Rotational levels of ⁸⁰Se³²S up to J = 80

For the ³Σ⁻ state of ⁸⁰Se³²S, with electron spin ignored, let ρ = r/(2.051 Å) > 0 be the scaled bond length and z = 1 − 1/ρ. At rotational quantum number J, in cm⁻¹,

H_J = 0.1755(−d²/dρ² + J(J + 1)/ρ²) + V, V = 435200z² − 518000z³ − 788000z⁴ − 2911000z⁵ + 43000000z⁶.

The constant B = 0.1755 belongs to the reduced mass 22.836 u. V was fitted to CCSD(T)/def2-TZVPP energies from 1.86 to 2.32 Å (rms error 3 cm⁻¹ about its unrounded minimum) and made to keep a single well outside that range; the rounded numbers define H_J.

Bound the lowest eigenvalue E(J) for J ≤ 80, and the rotational constant B₀ = 0.1755⟨1/ρ²⟩ of the J = 0 state. All claims are about this model, not about experiment.

Bounds, including the coefficients of linear ones, the range of B₀'s percentage change and any figure marked "at least", are rounded outwards (lower ones down, upper ones up). Gaps and percentages come from the printed numbers.

By Sturm's theorem V ≥ 345200(z − 0.00024)² − 0.1 for all z < 1. The right side is Kratzer's potential, 345200/ρ² − 690234.3/ρ + 345034.2. Its 1/ρ² term joins the centrifugal one, leaving a Coulomb problem at any J. With g = 345200/0.1755 = 1966951.57 and n = ½ + √(g + (J + ½)²),

E(J) ≥ 345200·0.99976²·(1 − g/n²) − 0.1.

At J = 0, n = 1402.980594 and E ≥ 245.8; at J = 80, n = 1405.288887 and E ≥ 1377.5. The curve 346000(z − 0.0005)² − 1, also under V and with its own g = 1971509.97, gives a lower bound β on the next level when n is raised by 1.

Trial functions ρ^p exp(−bρ) have rational moments. For J = 0 take p = 1571.9 and b = 1570, so that (3143.8 − k)⟨zᵏ⁺¹⟩ = (3.8 − 2k)⟨zᵏ⟩ + k⟨zᵏ⁻¹⟩ and ⟨z⟩ = 0.00121, ⟨z²⟩ = 0.000318880, ⟨z³⟩ = 7.49×10⁻⁷, ⟨z⁴⟩ = 3.04×10⁻⁷, ⟨z⁵⟩ = 5.48×10⁻¹⁰ and ⟨z⁶⟩ = 4.83×10⁻¹⁰. The kinetic energy is 0.1755·1570²/3142.8 = 137.645 and ⟨V⟩ = 138.777 − 0.388 − 0.240 − 0.002 + 0.021. The sum ε, rounded up below, is an upper bound, and with the variance σ² Temple's lower bound is ε − σ²/(β − ε).

J | Kratzer's bound | p | b | ε | σ² | β | Temple's bound
0 | 245.8 | 1571.9 | 1570 | 275.82 | 53.6 | 736.3 | 275.69
20 | 319.4 | 1572.2 | 1570 | 349.36 | 53.6 | 809.7 | 349.23
40 | 532.9 | 1570.94 | 1568 | 562.84 | 53.8 | 1022.7 | 562.72
60 | 885.9 | 1569.2 | 1565 | 915.85 | 54.1 | 1374.8 | 915.72
80 | 1377.5 | 1566 | 1560 | 1407.69 | 54.7 | 1865.1 | 1407.56

At J = 80 the gap between the bounds, relative to the rotational energy 1132, is 2.7% with Kratzer's curve (200 ms) and 0.011% with Temple's (80 ms, given β). Mixing in the powers ρ^(p−2) to ρ^(p+2) gives [1407.647116, 1407.647151], or 3.1×10⁻⁶% (5 ms, given β, p and b), and with ρ^(p−4) to ρ^(p+4) the gap is 8.8×10⁻⁸% (8 ms). Those nine functions give 275.780294 ≤ E(0) ≤ 275.780295, 349.322864 ≤ E(20) ≤ 349.322865, 562.804430 ≤ E(40) ≤ 562.804431, 915.808974 ≤ E(60) ≤ 915.808975 and 1407.647144 ≤ E(80) ≤ 1407.647145.

H_J is linear in λ = J(J + 1), so E is a minimum of linear functions and concave in λ. It lies above the chord from λ = 0 to 6480, and below the line given by the J = 0 trial function, whose ⟨1/ρ²⟩ is 3140²/(3143.8·3142.8). For all 81 values of J at once,

275.78 + 0.17467λ ≤ E(J) ≤ 275.82 + 0.175132λ.

At J = 40 (λ = 1640) this reads 562.2388 ≤ E ≤ 563.03648. The chord loses 0.57 there, against 30 for Kratzer's curve.

B₀ is the slope at λ = 0, so it lies between the slopes of the chords on either side. The operator is just as well defined for the unphysical λ = ±¼. Thirteen functions give E ≥ 275.7365120234 at λ = −¼, E ≤ 275.7802948222 at 0 and E ≥ 275.8240776120 at ¼, so 0.175131159 ≤ B₀ ≤ 0.175131196. Zero-point motion thus changes the rotational constant of ⁸⁰Se³²S by −0.2102% to −0.2101%. Dunham's first-order estimate, with ω = 2√(0.1755·435200) and a₁ = −518000/435200 − 2, is B + 3B²(1 + a₁)/ω = 0.17513385, too high by at least 2.6×10⁻⁶.

Concavity also makes the rigid rotor E(0) + B₀λ an upper bound. Its certified excess, beside the usual centrifugal estimate (0.1755²/435200)λ², is:

J | excess | estimate
20 | [0.012515, 0.012534] | 0.0124843
40 | [0.190963, 0.191027] | 0.190350
60 | [0.95136, 0.95150] | 0.94804
80 | [2.98305, 2.98331] | 2.9718

At J = 80 the estimate is too low by at least 0.011.

Gaps and ratios use the printed bounds unless stated. Intermediate decimals and uncertified values are each rounded from full precision.